Ground state of 22 particles with the Coulomb repulsion 1/r on a cone

22 identical classical particles lie on the cone z = 4ρ, ρ ≤ 1 (ρ is the distance from the z axis). Each of the 231 pairs adds v = 1/r, with r the straight-line distance. Enclose the lowest energy E₀ over all configurations.

Bounds are rounded outwards (lower ones down, upper ones up). Gaps come from the printed bounds, and shares of the gap are rounded so that they add up.

The tangent in r² at r = 3.08 gives v ≥ 0.48701 − 0.017113r² (rounded outwards). All points lie in a ball of squared radius 289/64, so Σ_pairs r² ≤ 2185.5625, and E₀ ≥ 75.0. A regular 22-gon at ρ = 1 has the distances 0.285, 0.563, 0.831, 1.081, 1.31, 1.511, 1.683, 1.819, 1.919, 1.98, 2. Unrounded, they give v = 3.51, 1.77, 1.20, 0.925, 0.764, 0.662, 0.594, 0.550, 0.521, 0.505, 0.500, so E₀ ≤ 248.

The best of 600 numerical descents (point group C1), with its particles grouped by place on the meridian, and with distances and energies from the unrounded positions:
particles | ρ | z | azimuths φ (°) | nearest r | Σv within
1 | 0 | 0 | – | 0.375 | 0
1 | 0.091 | 0.364 | 244 | 0.375 | 0
1 | 0.189 | 0.756 | 69 | 0.481 | 0
1 | 0.282 | 1.13 | 280 | 0.589 | 0
1 | 0.355 | 1.421 | 137 | 0.672 | 0
1 | 0.457 | 1.83 | 359 | 0.855 | 0
1 | 0.51 | 2.04 | 233 | 0.888 | 0
1 | 0.564 | 2.257 | 103 | 0.901 | 0
1 | 0.708 | 2.833 | 329 | 0.976 | 0
3 | 0.75 to 0.76 | 2.99 to 3.02 | 52 159 247 | 0.96 to 0.98 | 2.46
10 | 1 | 4 | 0 36 72 108 144 180 216 253 289 324 | 0.61 to 0.62 | 38.63
Pairs between rows add 105.17. The total, verified and rounded up, gives E₀ ≤ 146.26.

Let K(x, x′) = Σ_m K_m(s, s′) cos m(φ − φ′), s being the place on the meridian. If each K_m is a positive semidefinite form in a few functions of s, then Σ_ij K, with i = j included, is a sum of squares. Subtracting it and sharing the one-body terms among the pairs gives E₀ ≥ 231 min [v − 2K(x, x′) + W(x) + W(x′)] with W = −K(x, x)/21. With functions adapted to the trial configuration above, a semidefinite program picks K at sampled positions, and the minimum is then bounded rigorously on small cells that cover all positions. Its dual, the relaxed optimum, is a pair distribution that no configuration need have. The table gives its (uncertified) particle count and mean z in zones cut midway between the rows above. Gaps are relative to 22a|v′(a)| = 35.7, with a = 0.617 the median nearest distance.
functions for m = 0, 1, … | relaxed optimum | lower bound | gap | seconds
6 3 1 | 3.46 at ≈0, 0.01 at 0.3, 0.79 at 0.83, 0.1 at 1.19, 1.86 at 1.44, 1.13 at 1.69, 0.02 at 2.01, 1.01 at 2.4, 1.21 at 2.73, 0.78 at 3, 11.63 at 3.96 | 130.4 | 44% | 6.2
8 5 3 1 | 2.31 at ≈0, 0.14 at 0.55, 1.25 at 0.82, 1.18 at 1.08, 0.54 at 1.54, 0.46 at 1.74, 0.94 at 2.02, 1.35 at 2.26, 1.67 at 2.77, 0.83 at 3.07, 11.33 at 3.98 | 139.01 | 20% | 7.4
11 8 5 4 2 1 | 1.49 at ≈0, 0.41 at 0.49, 1.34 at 0.65, 0.68 at 1.21, 1.22 at 1.36, 1.19 at 1.85, 0.5 at 2.06, 1.23 at 2.32, 1.65 at 2.82, 1.76 at 3, 10.53 at 3.99 | 144.29 | 5.5% | 8.6
13 12 9 7 6 4 3 2 1 | 1.25 at ≈0, 1.24 at 0.48, 0.5 at 0.78, 1.45 at 1.16, 0.35 at 1.43, 1.66 at 1.81, 0.55 at 2.08, 1.18 at 2.33, 1 at 2.8, 2.86 at 3.02, 9.96 at 4 | 145.55 | 2.0% | 23
13 12 12 11 10 8 6 5 3 2 1 1 | 1.24 at ≈0, 1.23 at 0.47, 0.55 at 0.79, 1.48 at 1.17, 0.3 at 1.47, 1.72 at 1.82, 0.36 at 2.05, 1.26 at 2.3, 0.83 at 2.79, 3.06 at 3.01, 9.97 at 4 | 145.58 | 1.9% | 24

A harmonic costs nothing on a thin ring where its own sum vanishes. On the trial's largest row, the unrounded angles give Σ_ij cos m(φ − φ′) = 0.0004, 0.002, 0.0009, 0.001, 8×10⁻⁷, 0.003, 0.005, 0.02, 0.03, 99.81, 0.05 for m = 1 to 11. Of the best kernel's gap of 0.68 (with shares from unrounded values), 12% is the trial's Σ_ij K, led by m = 0 (8%). Passing from sampled positions to whole cells loses 68%, and the rest is pairs above the minimum.

The number n of particles with z < 3.5 is 12 in the trial and 12.03 in the best kernel's relaxed optimum. Once n is fixed, pairs with two, one or no particles there can have separate minima. For n = 12 a new kernel gives 66 × 0.62932 + 120 × 0.63159 + 45 × 0.63374 ≥ 145.84. One more kernel is made for n = 0 to 11 together and one for n = 13 to 22 together (53 s in all), and each n takes the best bound from any kernel, the earlier ones included:
n | E, at least
0 to 9 | 147.55
10 | 146.90
11 | 146.25
12 | 145.84
13 | 146.14
14 | 146.74
15 to 22 | 147.34
Bounds above 146.26 rule out all but n = 11 to 13 for a ground state. In all, 145.84 ≤ E₀ ≤ 146.26, a gap of 1.2% against the tangent's 200%.